Bounds on the spin states of a linear bridge between formally t₂g³ and t₂g⁴ ions

The cluster has eight orbitals and 11 electrons, with model parameters in eV:
- ion A: orbitals xz, yz and xy at ε = −2; U = 3, J = 0.5
- ligand L: orbitals x and y at ε = −6; U = 3, J = 0.6
- ion B: orbitals xz, yz and xy at ε = −2.5, with yz raised by 0.3; U = 3, J = 0.5
Each atom has Σ εᵢnᵢ + U Σ nᵢ↑nᵢ↓, plus Kanamori's (U − 5J/2)nᵢnⱼ − 2J Sᵢ·Sⱼ + J(c†ᵢ↑c†ᵢ↓cⱼ↓cⱼ↑ + h.c.) for each pair of its orbitals. The hopping −t Σσ (c†ᵢσ cⱼσ + h.c.) has t = 0.6 for A(xz)–L(x), A(yz)–L(y), B(xz)–L(x) and B(yz)–L(y).

E(S) is this finite model's lowest energy with total spin S, measured from −11.7 eV, the rounded minimum without hopping. Which spin is lowest, and how much of the Hilbert space does a proof need?

Bounds are rounded outwards (lower ones down, upper ones up, after a tiny safety margin that can shift even round values). Unless stated otherwise, differences and percentages come from the printed numbers.

Write n(s) for an atom with n electrons and spin s. The atomic multiplets used below are
- A: 2(1) at −2.5; 3(3/2) at −1.5; 3(1/2) at 0; 4(1) at 3.5
- L: 2(1) at −10.8; 3(1/2) at −12; 4(0) at −12
- B: 3(1/2) at −1.283, −1.2, −0.2 and −0.117; 4(1) at 1.8; 4(0) at 2.8; 5(1/2) at 7.8 and 8.1

Sort the states of spin S into classes by the multiplet on each atom. If a state's parts have lengths xₖ, then ⟨H⟩ ≥ Σ fₖxₖ² − 2Σ τₖₗxₖxₗ, where fₖ is class k's atomic energy and τₖₗ, for l < k, is the norm of the hopping between two classes. So this comparison matrix's lowest eigenvalue bounds E(S) from below. H also conserves the parity of the electron count in each of {A(xz), L(x), B(xz)}, {A(yz), L(y), B(yz)}, A(xy) and B(xy), so each parity sector can have its own matrix, and E(S) is at least the least of their bounds. Numerically a lowest state lies in (even, even, odd, even) for S = 1/2, 3/2 and 5/2. There the matrix has 80 classes for S = 1/2, 43 classes for S = 3/2 and eight classes for S = 5/2, of which the table lists the main ones.

class | A L B | f | τ to earlier rows, S = 1/2 | τ to earlier rows, S = 3/2 | τ to earlier rows, S = 5/2 | x² at the bound, S = 1/2 | true weight
1 | 3(3/2) 4(0) 4(1) | 0 | – | – | – | 0.921 | 0.949
2 | 3(3/2) 4(0) 4(0) | 1 | no such state | – | no such state | – | –
3 | 3(1/2) 4(0) 4(1) | 1.5 | – | – | no such state | 0.010 | <10⁻⁵
4 | 4(1) 4(0) 3(1/2) | 1.917 | – | – | no such state | 0.004 | 0.001
5 | 4(1) 4(0) 3(1/2) | 2 | – | – | no such state | 0.003 | 0.0008
6 | 4(1) 4(0) 3(1/2) | 3 | – | – | no such state | 0.001 | 0.0004
7 | 4(1) 4(0) 3(1/2) | 3.083 | – | – | no such state | 0.0006 | 0.0002
8 | 2(1) 4(0) 5(1/2) | 5 | – | – | no such state | 0.0002 | 0.0002
9 | 4(1) 3(1/2) 4(1) | 5 | 0.849 to 1, 0.735 to 3, 0.639 to 4, 0.520 to 5, 0.520 to 6, 0.362 to 7 | 0.849 to 1, 0.735 to 3, 0.639 to 4, 0.520 to 5, 0.520 to 6, 0.362 to 7 | 0.849 to 1 | 0.039 | 0.029
10 | 3(3/2) 3(1/2) 5(1/2) | 6 | 0.600 to 1, 0.693 to 8 | 0.600 to 1, 0.600 to 2, 0.693 to 8 | 0.600 to 1 | 0.009 | 0.009
11 | 4(1) 3(1/2) 4(0) | 6 | 0.369 to 4, 0.300 to 5, 0.300 to 6, 0.209 to 7 | 0.849 to 2, 0.369 to 4, 0.300 to 5, 0.300 to 6, 0.209 to 7 | no such state | 0.0002 | 0.00002
12 | 3(3/2) 3(1/2) 5(1/2) | 6.3 | 0.600 to 1 | 0.600 to 1, 0.600 to 2 | 0.600 to 1 | 0.009 | 0.009
13 | 4(1) 2(1) 5(1/2) | 12.2 | 0.600 to 9, 0.346 to 10, 0.520 to 11 | 0.600 to 9, 0.600 to 10, 0.520 to 11 | 0.600 to 9, 0.600 to 10 | 0.0002 | 0.00004
14 | 4(1) 2(1) 5(1/2) | 12.5 | 0.600 to 9, 0.520 to 11, 0.346 to 12 | 0.600 to 9, 0.520 to 11, 0.600 to 12 | 0.600 to 9, 0.600 to 12 | 0.0002 | 0.00004
the rest | … | … | … | … | … | 0.003 | 0.0008

With their entries unrounded, the whole matrices' lowest eigenvalues are at least −0.2936, −0.3097 and −0.2557. Next, keep all states below a cut in f. Alone they give an upper bound. Keeping their coupling to the rest, whose own block is replaced by floors from its comparison matrix, gives a lower bound. For S = 1/2 the cuts keep 6, 80, 201, 586 and 835 of 1008 states. The last row is a verified diagonalization, and the others took 7.1 s in all.

method | E(1/2) | E(3/2) | E(5/2)
classes by charge alone | ≥ −0.4162 | ≥ −0.4113 | ≥ −0.2926
classes by multiplet | ≥ −0.3778 | ≥ −0.4196 | ≥ −0.2870
classes by multiplet and parity | ≥ −0.2936 | ≥ −0.3097 | ≥ −0.2557
cut at 1 eV | [−0.294, 0.001] | [−0.310, 0.001] | [−0.256, 0.001]
cut at 3 eV | [−0.294, 0.001] | [−0.310, 0.001] | [−0.256, 0.001]
cut at 6 eV | [−0.290, −0.146] | [−0.282, −0.147] | [−0.256, −0.149]
cut at 10 eV | [−0.2677, −0.2565] | [−0.2616, −0.2539] | [−0.2544, −0.2497]
cut at 16 eV | [−0.2648, −0.2646] | [−0.2609, −0.2607] | [−0.2544, −0.2543]
all states | [−0.26474, −0.26473] | [−0.26084, −0.26083] | [−0.25436, −0.25435]

For S = 1/2 the multiplet bound in the sector shown misses the last row's upper end by 0.02887 eV, or 11% of |E(1/2)|, which measures the gain from hopping. Making the true state's couplings between classes all negative accounts for 0.3% of the unrounded slack; that part is interference around loops of classes. Finer classes needn't help: for S = 3/2, splitting the charge classes by multiplet lowers the bound. The ground state is a doublet, and the quartet is 3.89 to 3.91 meV higher. Given its upper bound, the rows down to the cut at 10 eV already exclude the other spins shown. Comparing the bounds by multiplet and parity with each other would wrongly favour S = 3/2. Successive intervals from S = 1/2 are in the ratio 1 : 1.66, where a Heisenberg coupling gives 1 : 5/3 and pure double exchange gives equal ones.

With every hopping scaled, the bound by multiplet and parity and a numerical eigenvector give these brackets.

factor | E(1/2) | E(3/2) | E(5/2) | width/|E(1/2)|
0.25 | [−0.01643, −0.01633] | [−0.01649, −0.01632] | [−0.01630, −0.01629] | 0.61%
0.5 | [−0.0671, −0.0655] | [−0.0681, −0.0652] | [−0.06493, −0.06484] | 2.4%
1.5 | [−0.854, −0.604] | [−0.858, −0.585] | [−0.5610, −0.5554] | 41%
2 | [−1.952, −1.093] | [−1.887, −1.038] | [−0.966, −0.950] | 79%